The inverse-distance sum at S in triplet AlS⁺ from density matrices under an energy cap

AlS⁺ has a bond of 2.20 Å, with z pointing from Al to S. Ĥ is the Coulomb Hamiltonian of 8 electrons (20 more are frozen) in 8 orbitals: 7σ² 8σ² 3π³ 9σ¹ of Hartree–Fock (ROHF) in cc-pVTZ, and the 3 virtual combinations closest to the STO-3G space. Its rounded integrals define a finite-basis problem, not the continuum one. Energies are in mEh, with totals counted from E(ROHF) = −639.189 Eh. The spin-averaged Fock levels are 7σ −1122 (90% on S), 8σ −703 (63% on S), 3π −604/−437, 9σ −431 (84% on Al), 4π −9/−6 and 10σ 178 (67% on Al). Percentages are uncertified weights of orbitals on atoms and, below, of vectors in excitations i → a of the ROHF determinant (only the largest are listed).

ψ is the lowest of 592 ³B₂ states (in C₂v), and A is the inverse-distance sum at S, Σ1/r over the active electrons, with r measured from the S nucleus (in a₀⁻¹). Operators are projected on these states. Enclose ⟨A⟩ in ψ by semidefinite programs over the 352 elements of the spin-averaged one- and two-electron density matrices, given the electron number N, the spin S and an upper bound U on the energy. Only the mean of S² is imposed, which is weaker than working in the state of largest S_z. Bounds are rounded outwards. Widths are taken from the printed bounds; other table entries, intermediate steps and diagnostics use unrounded values.

The one-electron matrix of A has the rounded eigenvalues 0.174, 0.228, 0.229, 0.308, 0.647, 0.66, 0.73, 0.808. Filling the unrounded ones from either end with 5 up spins and 3 down spins gives A₋ = 2.21 ≤ A ≤ A₊ = 5.36. Shell by shell, ROHF gives 2×0.7487 (7σ) + 2×0.5397 (8σ) + 3×0.6187 (3π) + 0.2615 (9σ) ≈ 4.694. Every state has ⟨O†O⟩ ≥ 0 for O ~ aa (D), a†a† (Q) and a†a (G), and ⟨O†O + OO†⟩ ≥ 0 for aaa (T1) and a†aa (T2). For O ~ a†a that keep its spin and spatial symmetry, the eigenstate ψ also obeys 8 Brillouin equations ⟨[Ĥ, O]⟩ = 0 (B) and, being the lowest, stability, ⟨[O†, [Ĥ, O]]⟩ ≥ 0 (St). So ⟨A⟩ lies between the extremes of A over all density matrices that pass these tests and have ⟨Ĥ⟩ ≤ U; no gap is needed. With U = −29.88, from full CI, verified dual solutions give these intervals, whose widths are in units of 0.0378, the distance from ROHF's 4.6943 to the uncertified true 4.6565:
conditions | largest block | seconds | energy ≥ | ⟨A⟩ | width
D and occupations ≤ 2 | 16 | 0.51 | −1765 | [3.32, 5.69] | 63
DQ | 16 | 0.62 | −491 | [3.63, 4.94] | 35
DQG | 24 | 1.3 | −46 | [4.51, 4.76] | 6.6
DQG + B | 24 | 1.1 | −46 | [4.57, 4.69] | 3.2
DQG + T1 + T2 | 160 | 28 | −34.6 | [4.58, 4.72] | 3.7
DQG + T1 + T2 + B | 160 | 26 | −34.6 | [4.623, 4.673] | 1.3

B removes 52% of the DQG width. It cannot raise the energy bound, since the relaxed set is closed under orbital rotations. T1 and T2 take the distance from that bound to U from 16.12 to 4.72, for which a square-root law predicts a width of 0.25×√(4.72/16.12) ≈ 0.14; it is 0.14. Keeping occupations between 0 and 2, DQG + B gives [4.54, 4.72] without D, [4.49, 4.74] without Q and [3.65, 4.76] without G.

On states of this N and S, with the squares O†O sorted by O's spin, the DQG certificates read, with rounded multipliers, A − 4.51 ⪰ 0.00383(U − Ĥ) + squares, whose mean in ψ includes 69% from singlet G, 14% from triplet G and 9.7% from singlet Q; and 4.76 − A ⪰ 0.00378(U − Ĥ) + squares, whose mean in ψ includes 56% from singlet G, 16% from singlet Q and 13% from triplet G. DQG's extreme one-electron density matrices (uncertified) differ most in:
element | of A | at the minimum | in ψ | at the maximum
8σ–9σ | 0.146 | −0.201 | −0.088 | 0.021
3π–4π | 0.117 | −0.117 | −0.032 | 0.034
3π (one orbital) | 0.634 | 1.159 | 0.998 | 1.289
8σ–10σ | 0.14 | −0.057 | −0.005 | 0.072
The minimum has |⟨[Ĥ, O]⟩| = 130 for the rotation of 3π into 4π, and a violated doublet T2 condition, led by a†(8σ) a(9σ) a(8σ). The maximum has |⟨[Ĥ, O]⟩| = 140 for the rotation of 8σ into 10σ, and a violated doublet T2 condition, led by a†(8σ) a(9σ) a(8σ).

Looser caps give these intervals, beside the extremes over genuine states under the same cap:
cap U | all ³B₂ states (uncertified) | DQG | DQG + B | DQG + B + St
none | – | [2.06, 5.50] | [2.12, 5.15] | [3.29, 4.89]
0 (ROHF) | [4.49, 4.82] | [4.43, 4.84] | [4.52, 4.72] | [4.52, 4.72]
−28.8 (CISD) | [4.626, 4.687] | [4.51, 4.76] | [4.57, 4.69] | [4.57, 4.69]
−29.88 (full CI) | [4.6536, 4.6594] | [4.51, 4.76] | [4.57, 4.69] | [4.57, 4.69]

Under the ROHF cap, DQG + B gives a narrower interval than perfect knowledge of which density matrices belong to states would. With no cap, B and St leave 47% of DQG's interval, and B alone 88%. The ROHF value, 4.6943, is first excluded by DQG + B, and DQG + T1 + T2 + B proves that correlation in this space lowers ⟨A⟩ by 0.021 to 0.072 a₀⁻¹.